The order of the levels of the Hulthén potential

In the continuum in three dimensions, H = −½∇² + V(r) in atomic units, with V(r) = −0.1/(e^(0.1r) − 1). A level's label starts with its number of radial nodes plus ℓ + 1. In what order do the lowest levels come, and how short a proof does each step have?

Bounds are rounded outwards (lower ones down, upper ones up), and each staircase's heights away from the curve that it bounds, sometimes with an extra margin. Gaps between levels come from the printed numbers.

At a fixed energy ε, w = √r times the radial function obeys w″ = Qw in the variable ln r, with Q = (ℓ + ½)² + 2r²(V − ε). By Sturm's theorem its zeros count the sector's levels below ε, and raising Q can only remove zeros. So a staircase above Q can prove that one level is below ε, and a staircase below Q that the next is above. The table lists consecutive levels from a validated integration, with the running number of states, not counting spin. It then gives the gap to the next level, between the middles of their intervals and relative to the lower one's binding energy, a separating ε, and the fewest steps found for the two staircases, with at most 60 each and round radii.

level | E between | states | gap | ε | steps
1s | −0.4513 and −0.4512 | 1 | 82% | −0.19 | 5 + 4
2s | −0.080001 and −0.079999 | 2 | 1.0% | – | none found
2p | −0.079180 and −0.079179 | 5 | 79% | −0.05 | 7 + 6
3s | −0.016806 and −0.016805 | 6 | 4.5% | – | none found
3p | −0.016054 and −0.016053 | 9 | 9.8% | – | none found
3d | −0.01449 and −0.01448 | 14 | 91% | −0.008 | 7 + 9
4s | −0.001251 and −0.001249 | 15 | 40% | – | none found
4p | −0.0007550 and −0.0007549 | 18 | – | – | –

On a step of height ±k², let a be k times its length in ln r. Then y = w′/w becomes k(y + k tanh a)/(k + y tanh a) for +k², and k(y − k tan a)/(k + y tan a) for −k². A finite first step starts w at y = k, and the last step adds a zero if it's entered with y < −k. A wall is an infinitely high step, which starts w at zero or ends the count. Each row gives the radius where a step ends, its height (proved in interval arithmetic), a, the new y and the zeros so far. The proof itself uses unrounded a and y.

For 1s < −0.19, Q = 0.25 + 0.38r² − 0.2r²/(e^(0.1r) − 1), and a staircase above Q must give at least one zero:
r | height | a | y | zeros
0.38 | 0.26 | – | 0.5099 | 0
0.81 | −0.44 | 0.5020 | 0.1025 | 0
3.4 | −1.05 | 1.470 | −5.040 | 0
6.5 | 7.08 | 1.724 | 3.271 | 1
∞ | wall | – | – | 1

For 2s > −0.19, Q = 0.25 + 0.38r² − 0.2r²/(e^(0.1r) − 1), and a staircase below Q must give at most one zero:
r | height | a | y | zeros
0.097 | 0.06 | – | 0.2449 | 0
0.41 | −0.49 | 1.009 | −0.5573 | 0
5.1 | −1.85 | 3.429 | −1.091 | 1
∞ | 2.31 | – | k ≈ 1.520 | 1

For 2p < −0.05, Q = 2.25 + 0.1r² − 0.2r²/(e^(0.1r) − 1), and a staircase above Q must give at least one zero:
r | height | a | y | zeros
1.3 | 2.26 | – | 1.503 | 0
2.3 | −0.01 | 0.05705 | 0.8058 | 0
3.5 | −1.31 | 0.4805 | 0.1530 | 0
7.2 | −2.37 | 1.110 | −2.459 | 0
9.4 | −0.24 | 0.1306 | −7.408 | 0
15.5 | 13.33 | 1.826 | 4.255 | 1
∞ | wall | – | – | 1

For 3s > −0.05, Q = 0.05(5 + 2r² − 4r²/(e^(0.1r) − 1)), and a staircase below Q must give at most two zeros:
r | height | a | y | zeros
0.1 | 0.05 | – | 0.2236 | 0
0.32 | −0.37 | 0.7075 | −0.2257 | 0
0.71 | −1.07 | 0.8244 | −1.759 | 0
2.55 | −3.58 | 2.419 | −0.05018 | 1
11.5 | −4.98 | 3.361 | −0.5514 | 2
∞ | 1.21 | – | k ≈ 1.100 | 2

For 3d < −0.008, Q = 6.25 + 0.016r² − 0.2r²/(e^(0.1r) − 1), and a staircase above Q must give at least one zero:
r | height | a | y | zeros
3.5 | 6.26 | – | 2.502 | 0
5.6 | 0.6 | 0.3641 | 1.304 | 0
7.7 | −1.6 | 0.4028 | 0.5313 | 0
15 | −3.02 | 1.159 | −2.027 | 0
20.5 | 0.56 | 0.2338 | −4.909 | 0
35 | 18.23 | 2.284 | 5.766 | 1
∞ | wall | – | – | 1

For 4s > −0.008, Q = 0.25 + 0.016r² − 0.2r²/(e^(0.1r) − 1), and a staircase below Q must give at most three zeros:
r | height | a | y | zeros
0.09 | 0.07 | – | 0.2646 | 0
0.24 | −0.23 | 0.4704 | 0.01619 | 0
0.47 | −0.67 | 0.5501 | −0.4800 | 0
0.89 | −1.44 | 0.7662 | −2.658 | 0
2.65 | −4.27 | 2.255 | −0.04746 | 1
3.9 | −5.89 | 0.9378 | −3.447 | 1
21 | −9.9 | 5.297 | 0.4918 | 3
28 | −5.01 | 0.6439 | −1.020 | 3
∞ | 2.64 | – | k ≈ 1.625 | 3